Certified correlations of the spin-1 XX chain

Each site n ∈ ℤ has a spin Sₙ of length 1 (ħ = 1), and

H = Σₙ [SˣₙSˣₙ₊₁ + SʸₙSʸₙ₊₁].

Bound the mean of O = SᶻₙSᶻₙ₊₂, averaged over n, in every ground state, and then other correlations.

Bounds, including those on probabilities, are rounded outwards (lower ones down, upper ones up). Widths and probabilities come from the printed bounds.

The spectrum of O runs from −1 to 1. A matrix-product state of bond dimension χ = 48 has energy at most U = −1.1161 per site. A ground state of H is a trial state for H + tΣₙO, so if that operator's energy is at least L(t), then t⟨O⟩ ≥ L(t) − U.

For t = 0.5, that operator is the sum of the translates of

K = 0.1 (Sˣ₁Sˣ₂ + Sʸ₁Sʸ₂) + 0.4 (Sˣ₂Sˣ₃ + Sʸ₂Sʸ₃) + 0.4 (Sˣ₃Sˣ₄ + Sʸ₃Sʸ₄) + 0.1 (Sˣ₄Sˣ₅ + Sʸ₄Sʸ₅) + 0.2 Sᶻ₁Sᶻ₃ + 0.1 Sᶻ₂Sᶻ₄ + 0.2 Sᶻ₃Sᶻ₅.

The lowest sectors of K begin at −1.188 for total Sᶻ = 0, −1.184 for ±1 and −1.129 for ±2. So ⟨O⟩ ≥ (−1.188 + 1.1161)/0.5 ≥ −0.144.

For t = −0.5, take

K = 0.16 (Sˣ₁Sˣ₂ + Sʸ₁Sʸ₂) + 0.34 (Sˣ₂Sˣ₃ + Sʸ₂Sʸ₃) + 0.34 (Sˣ₃Sˣ₄ + Sʸ₃Sʸ₄) + 0.16 (Sˣ₄Sˣ₅ + Sʸ₄Sʸ₅) − 0.2 Sᶻ₁Sᶻ₃ − 0.1 Sᶻ₂Sᶻ₄ − 0.2 Sᶻ₃Sᶻ₅.

The lowest sectors of K begin at −1.152 for total Sᶻ = 0, −1.1534 for ±1 and −1.099 for ±2. So ⟨O⟩ ≤ (−1.154 + 1.1161)/(−0.5) ≤ 0.076.

Averaged over translations, any state's density matrix on S₁…S₅ has equal marginals on its first and last four spins. Minimizing the energy over all such matrices, at round values of t picked with hindsight from the optimization below, gives:

t | L(t) | ⟨O⟩
−1 | −1.307 | ≤ 0.191
−0.5 | −1.151 | ≤ 0.070
−0.2 | −1.1448 | ≤ 0.144
0.5 | −1.182 | ≥ −0.132
1 | −1.254 | ≥ −0.138
2 | −2.067 | ≥ −0.476

With t optimized for each side, and shown rounded, the interval closes as follows. Each row rests on separate certificates, which are not printed. Widths are fractions of the operator's spectral range.

cluster | L(0) | best t (lower, upper) | ⟨O⟩ | width | time
S₁S₂S₃ | −1.216 | 1.3, −0.3577 | −0.322 to 0.189 | 26% | 0.1 s
S₁…S₄ | −1.173 | 0.6106, −0.493 | −0.226 to 0.161 | 19% | 0.2 s
S₁…S₅ | −1.152 | 0.79, −0.4305 | −0.121 to 0.066 | 9.4% | 0.8 s

Without any U, S₁…S₅ allows −1 to 1; with U = −0.99999 (χ = 1), −0.253 to 0.261; with U = −1.104 (χ = 2), −0.136 to 0.093.

The same method bounds other means. The last two columns, from the density matrix that gives L(0) and from the trial state, are uncertified.

operator | spectral range | proved on S₁…S₅ | width | at L(0) | trial state
(Sᶻₙ)² | 1 | 0.382 to 0.572 | 19% | 0.478 | 0.485
SᶻₙSᶻₙ₊₁ | 2 | −0.296 to −0.116 | 9.0% | −0.199 | −0.178
SᶻₙSᶻₙ₊₂ | 2 | −0.121 to 0.066 | 9.4% | −0.040 | −0.021
SˣₙSˣₙ₊₂ + SʸₙSʸₙ₊₂ | 2.828 | 0.815 to 1.114 | 11% | 1.004 | 0.929
SᶻₙSᶻₙ₊₃ | 2 | −0.151 to 0.084 | 12% | −0.040 | −0.013
SˣₙSˣₙ₊₃ + SʸₙSʸₙ₊₃ | 2.828 | −1.115 to −0.717 | 14% | −1.004 | −0.845

These averages over n have consequences. The spin Sₙ has z component 0 with mean probability 42.8 to 61.8%. The signs of ⟨SᶻₙSᶻₙ₊₂⟩ and ⟨SᶻₙSᶻₙ₊₃⟩ stay open.